Bosons in a Landau level at ν = 20 with V₀ and V₂ repulsion: bounds in the thermodynamic limit

Bosons are restricted to a Landau level of the infinite plane, at filling ν = 20. Pairs of relative angular momentum m have the energies V₀ = 1 and V₂ = 1, and the others none. The magnetic length is 1. Bound e, the least energy per particle of a translation-invariant state.

Bounds are rounded outwards (lower ones down, upper ones up). Gaps come from the printed numbers.

Uncorrelated bosons have e₀ = 2ν Σ V_m = 80. A condensate with one vortex per cell has e = ν Σ_G u(G) over the reciprocal lattice, with u = Σ V_m L_m(G²) exp(−G²/2) = (2 − 2 G² + (1/2) G⁴) exp(−G²/2). Averaged over translations, these bound e from above. Each u is taken at the unrounded G, and r collects the further shells and the rounding.
Triangular, G ≈ 0, 2.69, 4.67, 5.39: 20·[2 + 6·0.367 + 6·0.00367 + 6·0.000182 + r] ≤ 84.51, with r ≈ 0.0002.
Square, G ≈ 0, 2.51, 3.54, 5.01: 20·[2 + 4·0.396 + 4·0.104 + 4·0.000933 + r] ≤ 80.14, with r ≈ 0.003.
Rectangular of aspect 2.5 (the best of 32 further shapes), G ≈ 0, 1.59, 3.17, 3.96: 20·[2 + 2·0.0375 + 2·0.213 + 2·0.0365 + r] ≤ 52.80, with r ≈ 0.066.

The pair projector on m has the Fourier transform 4π L_m(q²) exp(−q²/2), with Laguerre's L_m. A positive-definite interaction costs at least its Hartree energy less its self-energy, which for that projector is ν − (−1)^m per particle. Pairs with odd m don't occur, so their energies can be changed freely, and the others can be lowered. So use any pair energies w_m with w_m ≤ V_m for even m and P(x) = Σ w_m L_m(x) ≥ 0 for x = q² ≥ 0. Then e ≥ 19 Σ_even w_m + 21 Σ_odd w_m.
With w₀, …, w₃ = 1, 0.08, 0.91, 0, Σ w_m L_m(x) = 1.99 − 1.9 x + 0.91 x²/2!. An exact root count shows P ≥ 0, with a local minimum of 0.0065 at q ≈ 1.44. So e ≥ 19·1.91 + 21·0.08 ≥ 37.97.
With w₀, …, w₅ = 1, 0.15, 0.75, 0.24, 0, −0.02, Σ w_m L_m(x) = 2.12 − 2.27 x + 1.27 x²/2! − 0.04 x³/3! − 0.1 x⁴/4! + 0.02 x⁵/5!. An exact root count shows P ≥ 0, with local minima of 0.0029 at q ≈ 1.39 and 2.6 at q ≈ 4.05. So e ≥ 19·1.75 + 21·0.37 ≥ 41.02.

The table gives the best such bound, with w_m to six places, as more m are used, so its rows are separate certificates that can beat the more coarsely rounded working above. It also describes the dual optimum (uncertified): the rings where P = 0, which carry all its structure factor, and its pairs per particle in each channel, which would be 40 without correlations.
m ≤ | e ≥ | gap | first rings, q | pairs, m = 0, 2, … | time
1 | 19.00 | 124% | – | 19.0 | 0.2 s
3 | 38.09 | 54% | 1.45 | 38.1, 0 | 0.6 s
5 | 41.16 | 43% | 1.39, 4.13 | 41.2, 0, 52.4 | 0.5 s
7 | 41.16 | 43% | 1.39, 4.13 | 41.2, 0, 52.4, 49.1 | 0.5 s
9 | 41.34 | 42% | 1.38, 3.98 | 41.4, 0, 50.1, 69.7 | 0.6 s
13 | 41.37 | 42% | 1.38, 3.95 | 41.4, 0, 49.8, 70.7 | 0.5 s
21 | 41.40 | 42% | 1.38, 3.91, 4.82 | 41.4, 0, 49.5, 71.7 | 0.7 s
33 | 41.40 | 42% | 1.38, 3.90, 4.73 | 41.4, 0, 49.5, 71.9 | 1 s
So 41.40 ≤ e ≤ 52.80, with the lower bound from the row m ≤ 21, whose own certificate isn't printed. Gaps are shares of e₀ − 52.80 = 27.2, and include the trial state's error.

Other fillings, with m ≤ 21:
ν | e ≥ | e ≤ | best state tried
2/3 | 0.49 | 1.76 | rectangular of aspect 2.5
3/2 | 2.14 | 3.96 | rectangular of aspect 2.5
3 | 5.22 | 7.92 | rectangular of aspect 2.5
6 | 11.54 | 15.84 | rectangular of aspect 2.5